Zero-point energy of NCO⁻ with the exact kinetic energy

In NCO⁻, let ρ₁ and ρ₂ be the vectors from the central C to N and O, in units of 1.186 and 1.226 Å, and θ the angle between them. Put uᵢ = 1/|ρᵢ|, zᵢ = 1 − uᵢ and d = cos θ + 1. With the commonest isotopes and the centre of mass removed, in cm⁻¹,

H = −0.8559∇₁² − 0.7012∇₂² − (0.9994∇₁ + 0.9668∇₂)² + V₁ + V₂ + (0.8559u₁² + 0.7012u₂²)(24100d + 6100d²) + W,
V₁ = 546000z₁² − 396000z₁³ + 3000000z₁⁶,
V₂ = 415000z₂² − 386000z₂³ + 6000000z₂⁶,
W = 97000z₁z₂.

The potential was fitted to B3LYP/def2-TZVPPD gradients near equilibrium, except for the sixth powers, which were added to keep each Vᵢ above most of its quadratic term. The rounded numbers define H. Bound the lowest of its levels E₀ ≤ E₁ ≤ … with zero angular momentum. All claims are about this model, not about experiment.

Bounds, including any figure marked "at least", are rounded outwards (lower ones down, upper ones up), and the coefficients of inequalities in the safe direction. Gaps and percentages come from the printed bounds.

Three steps lead to a solvable operator below H. The term with the sum of gradients is the central C atom's kinetic energy, which is nonnegative and is dropped. By Sturm's theorem V₁ ≥ 450000z₁² and V₂ ≥ 341000z₂². And completing squares, 97000z₁z₂ ≥ −49500z₁² − 47600z₂².

At zero angular momentum ψ depends only on the lengths ρᵢ and on c = cos θ, and on ρ₁ρ₂ψ each −∇ᵢ² acts as −∂²/∂ρᵢ² + uᵢ²L², with L² = −∂_c(1 − c²)∂_c. What is left therefore separates, since both bonds see the same angular operator L² + 24100d + 6100d². Its lowest levels λ are at least 219.29 and 658.89, as found in Legendre polynomials with the potential among high degrees replaced by its minimum.

Each bond is then a Kratzer problem k(−∂²/∂ρ² + λu²) + Dz², with levels D(1 − g/n²) for g = D/k and n = v + ½ + √(g + λ + ¼), v = 0, 1, …. For C–N, k = 0.8559 and D = 450000 − 49500 = 400500, so g ≈ 467928 and the lowest has n − √g ≈ 0.660451 and an energy of at least 772.24. For C–O, k = 0.7012 and D = 341000 − 47600 = 293400, so g ≈ 418426 and the lowest has n − √g ≈ 0.669675 and an energy of at least 606.55. Adding the two bonds' energies at the same λ, for quanta (v₁, v₂, angular), gives E₀ ≥ 1378.79 from (0, 0, 0), E₁ ≥ 2060.41 from (0, 0, 1), E₂ ≥ 2281.04 from (0, 1, 0) and E₃ ≥ 2543.81 from (1, 0, 0) (200 ms).

That bound on E₀ is 975 under the best upper bound below, or 41% of E₀. In the best trial state below (uncertified), the central atom's kinetic energy accounts for 610 of it, the lowered stretching curves for 154 and the cross terms for 61; the other 150 is gained by relaxing the state.

Temple's inequality needs a bound on E₁ above E₀ ≈ 2354.2, and 2060.41 is below it. Call the separable operator H₀. The levels of H₀ + t(H − H₀) rise with t, so a lower bound at one t holds at all larger t, and for H. If at some t a level's Ritz value is under the known bound on the next, Lehmann's method bounds that level and all lower ones from below. Starting from the separable state (0, 1, 1), with 520 functions (25 s):

t | known | Ritz value of the level beneath, at this t | new bounds
0.06 | E₅ ≥ 2961.25 | 2912.1 | E₄ ≥ 2912
0.14 | E₄ ≥ 2912 | 2846.8 | E₃ ≥ 2846.8
0.32 | E₃ ≥ 2846.8 | 2797.9 | E₂ ≥ 2797.9
0.38 | E₂ ≥ 2797.9 | 2743.8 | E₁ ≥ 2743.7

Now take ρ₁^543.9 exp(−543ρ₁) ρ₂^505 exp(−504ρ₂) (1 − cos θ)^118 times a polynomial in ρ₁, ρ₂ and cos θ. All integrals are rational multiples of its norm (3.4 s). The Ritz energy ε is an upper bound, and with E₁ ≥ 2743.7 and the variance σ², Temple's lower bound is ε − σ²/(2743.7 − ε), provided that the denominator is positive.

degree | functions | ε | σ² | Temple's bound | gap/E₀
0 | 1 | 2461 | 353900 | 1209 | 53%
2 | 10 | 2362 | 40500 | 2255 | 4.5%
4 | 35 | 2354.7 | 3694 | 2345.1 | 0.41%
6 | 84 | 2354.26 | 322.7 | 2353.42 | 0.036%
8 | 165 | 2354.226 | 28.77 | 2354.151 | 0.0032%
10 | 286 | 2354.2231 | 2.513 | 2354.2165 | 0.00028%

So 2354.2165 ≤ E₀ ≤ 2354.2231 for NCO⁻. The harmonic frequencies of this H are 2198.08, 1248.92, 637.97 and 637.97, and half their sum, 2361.47, is too high by at least 7.2. The best state has ⟨z₁⟩ = 0.00305, ⟨z₂⟩ = 0.00354 and ⟨d⟩ = 0.0085, uncertified.

Gaps and ratios use the printed bounds unless stated. Intermediate decimals and uncertified values are each rounded from full precision, but the half sum and the gain from relaxing use the printed ones. The final lower bound is the row of degree 10.